Barta's rule for hard-core bosons on a strip of three triangles

The bonds ⟨ij⟩ are 1–2, 1–3, 2–3, 2–4, 3–4, 3–5, 4–5. N bosons, at most one to a site, have H = Σ [V nᵢnⱼ + t(bᵢ†bⱼ + bⱼ†bᵢ)]. Does Barta's rule, that E₀ ≥ min Hψ/ψ for positive ψ, apply to the lowest level E₀ of the sector named? Enclose that level.
  (a) N = 2; t = 3; V = 1; odd under the site swap (1 5)(2 4)
  (b) N = 2; t = 1; V = −1; odd under the site swap (1 5)(2 4)
  (c) N = 2; t = 2; V = −4 on 1–2, 4–5, 6 on 2–3, 3–4 and 1 elsewhere; even under the site swap (1 5)(2 4)

Bounds are rounded outwards (lower ones down, upper ones up). Percentages come from the rounded numbers as printed.

(a) The amplitudes (with their weights) are ψ₁ on 11000 (2), ψ₂ on 10100 (2), ψ₃ on 10010 (2), ψ₄ on 01100 (2). Configurations unrelated to these vanish in this sector. The weight w counts the configurations that share an amplitude, up to a sign. H is symmetric for the squared norm Σ wψ², and ⟨H⟩ = Σ wψ(Hψ)/Σ wψ². Now
  (Hψ)₁ = ψ₁ + 3ψ₂ + 3ψ₃ + 3ψ₄
  (Hψ)₂ = 3ψ₁ + ψ₂ + 3ψ₃ + 3ψ₄
  (Hψ)₃ = 3ψ₁ + 3ψ₂ − 3ψ₄
  (Hψ)₄ = 3ψ₁ + 3ψ₂ − 3ψ₃ − 2ψ₄
The rule needs every off-diagonal element of H to be negative or zero. Around ψ₂ → ψ₁ → ψ₃ → ψ₂ the elements are 3, 3, 3. An odd number are positive, and changing the signs of amplitudes keeps the elements' product. So they cannot all be made negative, and the rule does not apply.

For an upper bound, ψ = (−3, −3, 5, 6) has Hψ = (21, 21, −36, −45) and ⟨H⟩ = (−126 − 126 − 360 − 540)/(18 + 18 + 50 + 72) = −576/79 ≤ −7.2911. Yet (2, 2, 1, 1) goes to (14, 14, 9, 7), from which the rule would give the false E₀ ≥ 7.

Making every off-diagonal element negative can only lower E₀, as replacing ψ by |ψ| shows, and then the rule holds. That matrix maps (7, 7, 8, 9) to (−65, −65, −69, −84), so E₀ ≥ −28/3 ≥ −9.3334. Completing squares keeps the signs:
  ⟨ψ|H + 15/2|ψ⟩ = (3/5)(2ψ₁ + 2ψ₂ + 5ψ₃ − 2ψ₄)² + (1/215)(42ψ₁ + 42ψ₂ + 43ψ₄)² + (11/1075)(25ψ₁ − 18ψ₂)² + (77/25)ψ₂² ≥ 0,
so E₀ ≥ −15/2.

Hence −7.5 ≤ E₀ ≤ −7.2911, a gap of 2.9% of the trial energy's depth below the best unsymmetrized configuration (at 0). Numerically (uncertified) E₀ ≈ −7.2949, so the lower bound has 98% of the slack.

(b) Now
  (Hψ)₁ = −ψ₁ + ψ₂ + ψ₃ + ψ₄
  (Hψ)₂ = ψ₁ − ψ₂ + ψ₃ + ψ₄
  (Hψ)₃ = ψ₁ + ψ₂ − ψ₄
  (Hψ)₄ = ψ₁ + ψ₂ − ψ₃ − 2ψ₄
Around ψ₂ → ψ₁ → ψ₃ → ψ₂ the elements are 1, 1, 1, so again the rule does not apply.

For an upper bound, ψ = (−4, −4, 5, 9) has Hψ = (14, 14, −17, −31) and ⟨H⟩ = (−112 − 112 − 170 − 558)/(32 + 32 + 50 + 162) = −238/69 ≤ −3.4492. Yet (2, 2, 1, 1) goes to (2, 2, 3, 1), from which the rule would give the false E₀ ≥ 1.

With its off-diagonal elements made negative, H maps (6, 6, 5, 8) to (−25, −25, −20, −33), so E₀ ≥ −25/6 ≥ −4.1667. Better,
  ⟨ψ|H + 7/2|ψ⟩ = (1/3)(2ψ₁ + 2ψ₂ − 2ψ₃ + 3ψ₄)² + (1/33)(11ψ₁ + 2ψ₂ + 10ψ₃)² + (3/143)(13ψ₂ + 10ψ₃)² + (7/13)ψ₃² ≥ 0,
so E₀ ≥ −7/2.

Hence −3.5 ≤ E₀ ≤ −3.4492, a gap of 2.1% of the trial energy's depth below the best unsymmetrized configuration (at −1). Numerically E₀ ≈ −3.4495, so the lower bound has over 99% of the slack.

(c) The amplitudes (with their weights) are ψ₁ on 11000 (2), ψ₂ on 10100 (2), ψ₃ on 10010 (2), ψ₄ on 10001 (1), ψ₅ on 01100 (2), ψ₆ on 01010 (1). Now
  (Hψ)₁ = −4ψ₁ + 2ψ₂ + 2ψ₃ + 2ψ₅
  (Hψ)₂ = 2ψ₁ + ψ₂ + 2ψ₃ + 2ψ₄ + 2ψ₅
  (Hψ)₃ = 2ψ₁ + 2ψ₂ + 2ψ₄ + 2ψ₅ + 2ψ₆
  (Hψ)₄ = 4ψ₂ + 4ψ₃
  (Hψ)₅ = 2ψ₁ + 2ψ₂ + 2ψ₃ + 8ψ₅ + 2ψ₆
  (Hψ)₆ = 4ψ₃ + 4ψ₅ + ψ₆
Around ψ₂ → ψ₁ → ψ₃ → ψ₂ the elements are 2, 2, 2, so again the rule does not apply.

For an upper bound, ψ = (11, −3, −6, 6, −1, 4) has Hψ = (−64, 17, 34, −36, 4, −24) and ⟨H⟩ = (−1408 − 102 − 408 − 216 − 8 − 96)/(242 + 18 + 72 + 36 + 2 + 16) = −1119/193 ≤ −5.7979. Yet (1, 1, 2, 1, 3, 2) goes to (8, 15, 16, 12, 36, 22), from which the rule would give the false E₀ ≥ 8.

With its off-diagonal elements made negative, H maps (10, 7, 9, 8, 4, 6) to (−80, −55, −70, −64, −32, −46), so E₀ ≥ −8. Better,
  ⟨ψ|H + 6|ψ⟩ = (2/3)(2ψ₂ + 2ψ₃ + 3ψ₄)² + (1/7)(4ψ₃ + 4ψ₅ + 7ψ₆)² + 4(ψ₁ + ψ₂ + ψ₃ + ψ₅)² + (2/33)(11ψ₂ − 4ψ₃)² + (8/385)(10ψ₃ − 11ψ₅)² + (96/5)ψ₅² ≥ 0,
so E₀ ≥ −6.

Hence −6 ≤ E₀ ≤ −5.7979, a gap of 11% of the trial energy's depth below the best unsymmetrized configuration (at −4). Numerically E₀ ≈ −5.7999, so the lower bound has over 99% of the slack.